Three-spin clusters in a Heisenberg magnet on an infinite sawtooth chain

Site i has spin sᵢ and spin vector Sᵢ (ħ = 1). H is the sum of h over all shifts of the site numbers by multiples of 2. Enclose the ground-state energy per cell, e₀, for
  (a) h = S₁·S₂ + S₁·S₃ + S₂·S₃, with all spins 1/2
  (b) h = 6S₁·S₂ + 3S₁·S₃ + 5S₂·S₃, with all spins 1/2
  (c) h = 4S₁·S₂ + 4S₁·S₃ + 3S₂·S₃, with all spins 1/2
  (d) h = 2S₁·S₂ + S₁·S₃ + S₂·S₃, with all spins 1/2

Bounds are rounded outwards (lower ones down, upper ones up). Percentages come from the rounded numbers as printed.

(a) Giving each term its own lowest eigenvalue, e₀ ≥ −9/4. On the doublets of three spins ½, the swaps 2Sᵢ·Sⱼ + ½ act as reflections in mirrors 60° apart. So a cluster with couplings u, v, w has the levels −(u + v + w)/4 ± R/2, with R² = u² + v² + w² − uv − uw − vw, and a quartet at (u + v + w)/4. Translates of a term count as the same term. Split h into these parts:
  S₁·S₂ + S₁·S₃ + S₂·S₃ has R² = 1 + 1 + 1 − 1 − 1 − 1 = 0, minimum −3/4
So e₀ ≥ −3/4 = −0.75.

For an upper bound, take the state, repeated every two sites, with
  the singlet S₂·S₃ = −3/4
A bond between separate factors of the state gives ⟨Sᵢᶻ⟩⟨Sⱼᶻ⟩. This gives ⟨h⟩ = −3/4 = −0.75. The bounds meet, so e₀ = −3/4 = −0.75.

(b) Term by term, e₀ ≥ −21/2. Split h into these parts:
  6S₁·S₂ + 3S₁·S₃ + 5S₂·S₃ has R² = 36 + 9 + 25 − 18 − 30 − 15 = 7, minimum −7/2 − √7/2
So e₀ ≥ −7/2 − √7/2 ≥ −4.8229.

For an upper bound, take the state, repeated every two sites, with
  the singlet S₁·S₂ = −3/4
This gives ⟨h⟩ = 6·(−3/4) = −9/2 = −4.5.

Hence −4.8229 ≤ e₀ ≤ −4.5, a gap of 7.2% of the trial energy's depth below the spectrum's mean (at 0). A ring of 12 sites gives −4.610 (uncertified).

(c) Term by term, e₀ ≥ −33/4. Split h into these parts:
  4S₁·S₂ + 4S₁·S₃ + 3S₂·S₃ has R² = 16 + 16 + 9 − 16 − 12 − 12 = 1, minimum −13/4
So e₀ ≥ −13/4 = −3.25.

For an upper bound, take the state, repeated every two sites, with
  the singlet S₁·S₂ = −3/4
This gives ⟨h⟩ = 4·(−3/4) = −3.

Hence −3.25 ≤ e₀ ≤ −3, a gap of 8.3% of the trial energy's depth below the spectrum's mean (at 0). A ring of 12 sites gives −3.046.

(d) Term by term, e₀ ≥ −3. Split h into these parts:
  S₁·S₂ ≥ −3/4
  S₁·S₂ + S₁·S₃ + S₂·S₃ has R² = 0, minimum −3/4
The shared terms add up: 1 + 1 = 2 for S₁·S₂. So e₀ ≥ −3/2 = −1.5.

For an upper bound, take the state, repeated every two sites, with
  the singlet S₁·S₂ = −3/4
This gives ⟨h⟩ = 2·(−3/4) = −3/2 = −1.5. The bounds meet, so e₀ = −3/2 = −1.5.